Delsarte–Yudin bounds for 31 pure states on ℂP² with the Riesz repulsion 1/r^(3/2)

N = 31 pure states of a system with 3 levels act as classical particles. Unit vectors x and y have the distance r = √(1 − |⟨x,y⟩|²). The energy E sums 1/r^(3/2) over all 465 pairs, and E₀ is its minimum.

Bounds are rounded outwards (lower ones down, upper ones up). Gaps come from the printed bounds, and shares of the gap are rounded so that they add up.

With t = |⟨x,y⟩|², a pair has f(t) = 1/(1 − t)^(3/4). The zonal polynomials of ℂP² are P₁ = (3t − 1)/2, P₂ = (10t² − 8t + 1)/3, P₃ = (35t³ − 45t² + 15t − 1)/4, P₄ = (126t⁴ − 224t³ + 126t² − 24t + 1)/5, … By the addition theorem, each structure factor S_k = 1 + (2/31) Σ_pairs P_k(t) is a sum of squares. For h = Σ c_k P_k,
E = 480.5 c₀ − 15.5 h(1) + Σ_pairs (f − h) + 15.5 Σ_(k≥1) c_k S_k,
so E₀ ≥ 480.5 c₀ − 15.5 h(1) if h ≤ f and c₁, c₂, … ≥ 0.

Where should h touch f? The uniform moments are ⟨t^j⟩ = 1/3, 1/6, 1/10, 1/15, … If S₁ to S_m vanished, a particle's 30 partners would have Σ t^j = 31⟨t^j⟩ − 1 = 28/3, 25/6, 21/10, 16/15, … up to j = m. Rule m, the Gauss or Radau quadrature for these sums, puts w partners at each root t of a polynomial. As f's derivatives are nonnegative, its Hermite interpolant there is an h ≤ f. Each has c_k ≥ 0, and proves E₀ ≥ 15.5 Σ w f. The last column is the rule's own 1 + Σ w P_(m+1)(t), which no real configuration can make negative. All entries are calculated from the unrounded t and w.
m | polynomial | t (w) | f(t) | lower bound | S_(m+1)
1 | 45t − 14 | 0.311 (30) | 1.322 | 614.9 | −4.2
2 | t(56t − 25) | 0 (9.09), 0.446 (20.91) | 1.000, 1.558 | 645.88 | −2.1
3 | 220t² − 140t + 13 | 0.113 (15.52), 0.523 (14.48) | 1.094, 1.744 | 654.53 | 0.59
At m = 4 the rule needs w = −26 at t = 0. Rule 3 has S₅ = 3.1, S₆ = −0.026, S₇ = 0.36, S₈ = 1.6, S₉ = 0.99.

For an explicit h of degree 3, round the nodes to 0.1, 0.1, 0.5, 0.5 (doubled where h is tangent). Calculated unrounded and shown to 4 decimals, f's divided differences are
order 0: 1.0822, 1.0822, 1.6818, 1.6818
order 1: 0.9019, 1.4989, 2.5227
order 2: 1.4927, 2.5594
order 3: 2.667
h = 1.0822 + 0.9019(t − 0.1) + 1.4927(t − 0.1)² + 2.667(t − 0.1)²(t − 0.5)
= 0.9936 + 0.8967t − 0.3742t² + 2.667t³
= 1.4969 + 1.465 P₁ + 0.9164 P₂ + 0.3048 P₃.
Here f − h = (t − 0.1)²(t − 0.5)² f⁽⁴⁾(ξ)/24 ≥ 0, h(1) = 4.1831 and E₀ ≥ 654.4.

Rule 3 violates S₆ ≥ 0. Linear programs go further, with h ≤ f proved in interval arithmetic.
degree | k > 3 held at S_k ≈ 0 | nearest shells t (w) with w ≥ 0.01, uncertified | lower bound | next S_k ≤ −0.002 (k ≤ 16) | seconds
6 | 6 | 0 (0.07), 0.114 (15.47), 0.524 (14.47) | 654.54 | – | 0.05

The best of 1000 numerical descents has, numerically, 11 kinds of site, with t from 0.003 to 0.602. Its verified energy gives 654.54 ≤ E₀ ≤ 655.64. Random positions average 744.00, so the correlation energy (the amount that the upper bound saves) is 88.36. Relative to the correlation energy, the gap is 46% at degree 1, 11% at 2, 1.3% at 3 and 1.2% at 6.

Of the remaining gap of 1.10, Σ (f − h) supplies 66.7% (all shares are uncertified, and from unrounded values). Here the trial's pairs are assigned to the relaxed optimum's nearest shell in t:
r | partners, relaxed | partners, trial | share of gap
0.690 | 14.5 | 14.39 | 52.0%
0.941 | 15.5 | 14.06 | 13.5%
1.000 | 0.066 | 1.55 | 1.2%
The S_k supply 33.3%. Forbidding P_k at degree 6 adds the last column to the relative gap. A 0 means zero within the solvers' tolerance.
k | c_k | relaxed S_k | trial S_k | share of gap | loss
1 | 1.48 | 0 | 0.00013 | 0.3% | 182%
2 | 0.939 | 0 | 0.0029 | 3.9% | 39%
3 | 0.313 | 0 | 0.025 | 11.1% | 9.4%
4 | 0 | 0.60 | 0.89 | 0% | 0
5 | 0 | 3.1 | 2.4 | 0% | 0
6 | 0.0258 | 0 | 0.49 | 18.0% | 0.012%

No slack term can exceed the gap, so a ground state has every r ≥ 0.37 (by interval bounds on the last f − h; the trial's least is 0.631) and S₁ ≤ 1.10/(15.5c₁) ≤ 0.048.